Three lower bounds compared for a well with exponential walls

A particle on the line has H = −d²/dx² + V with V = 2e^(−2x) − (1/4)e^(−x) + 9e^x + 2e^(2x) (ħ²/2m = 1). E₀ is its lowest energy. Bound E₀ by a solvable potential, by a factorization and by Temple's inequality.

Bounds are rounded outwards (lower ones down, upper ones up), and energy variances are rounded up. Gaps, percentages and ratios of misses come from the rounded numbers as printed.

Put y = e^(−x) > 0, so that y′ = −y and V = 2y² − y/4 + 9/y + 2/y².

The Morse potential V₀ = 16y²/9 − 52y/9 has levels eₙ = −(5/3 − n)² for n < 5/3, and a continuum from 0. Since
  y²(V − V₀ − 187/12) = 2y⁴/9 + 199y³/36 − 187y²/12 + 9y + 2 = y(y − 11/8)²(2y/9 + 221/36) + (253/288)(y − 3/2)² + 67y/2304 + 3/128 ≥ 0
min–max gives E₀ ≥ −25/9 + 187/12 = 461/36.

For real W(x), integrating ‖ψ′ + Wψ‖² by parts gives H = A†A + U, with A = d/dx + W and U = V + W′ − W². As A†A ≥ 0, E₀ ≥ inf U, and a number lies under U if the difference can be written with no negative term. With W = ky + b + a/y, U = (2 − k²)y² − (2bk + k + 1/4)y − 2ak − b² + (−2ab + a + 9)/y + (2 − a²)/y², and inf U is largest near a = 1.41, b = 0.970 and k = −1.41. For W = −7y/5 + 1 + 7/(5y),
  W′ = 7y/5 + 7/(5y) and W² = 49y²/25 − 14y/5 − 73/25 + 14/(5y) + 49/(25y²)
  U = y²/25 + 79y/20 + 73/25 + 38/(5y) + 1/(25y²)
  y²(U − 83/6) = y⁴/25 + 79y³/20 − 1637y²/150 + 38y/5 + 1/25 = y(y − 11/8)²(y/25 + 203/50) + (169/960)(y − 2/5)² + 623y/9600 + 71/6000 ≥ 0
so E₀ ≥ 83/6 > 13.83.

Let E₁ be the next level. The Morse potential V₀ = 16y²/9 − 76y/9 has levels eₙ = −(8/3 − n)² for n < 8/3, and a continuum from 0. Since
  y²(V − V₀ − 571/30) = 2y⁴/9 + 295y³/36 − 571y²/30 + 9y + 2 = (y − 6/5)²(2y²/9 + 1571y/180 + 47/150) + (32/25)(y − 11/10)² ≥ 0
min–max gives E₁ ≥ −25/9 + 571/30 = 1463/90 > 65/4. If E₁ ≥ ρ, then (H − E₀)(H − ρ) ≥ 0, so a state of mean energy η < ρ and variance σ² gives Temple's bounds η − σ²/(ρ − η) ≤ E₀ ≤ η.

For ψ = φ = y^(9/2) e^(−3y), (H + 81/4)ψ = (−7y² + 119y/4 + 9/y + 2/y²)φ. Averaging over the normalized φ², ⟨yⁿ⁺¹⟩/⟨yⁿ⟩ = (n + 9)/6, so ⟨1/y⁴⟩ = 27/35, ⟨1/y³⟩ = 9/14, ⟨1/y²⟩ = 9/14, ⟨1/y⟩ = 3/4, ⟨y⟩ = 3/2, ⟨y²⟩ = 5/2, ⟨y³⟩ = 55/12 and ⟨y⁴⟩ = 55/6. Then
  (ψ, (H + 81/4)ψ) = ⟨−7y² + 119y/4 + 9/y + 2/y²⟩ = −35/2 + 357/8 + 27/4 + 9/7 = 1969/56
  ‖(H + 81/4)ψ‖² = ⟨49y⁴ − 833y³/2 + 14161y²/16 − 126y + 1015/2 + 119/y + 81/y² + 36/y³ + 4/y⁴⟩ = 2695/6 − 45815/24 + 70805/32 − 189 + 1015/2 + 357/4 + 729/14 + 162/7 + 108/35 = 594679/480
so η = −81/4 + 1969/56 = 835/56 and σ² = 594679/480 − (1969/56)² < 2.64. Thus E₀ ≥ 835/56 − 2.64/(65/4 − 835/56) > 12.93.

So 13.83 ≤ E₀ ≤ 14.92, a gap of 29% of the zero-point energy (3.80). Numerically (uncertified) E₀ ≈ 14.805. On the same scale the lower bounds 12.80, 13.83 and 12.93 miss it by 53%, 26% and 49%, and the upper by 3.0%. Here the factorization comes 1.875/0.975 ≈ 1.9 times closer than Temple's inequality.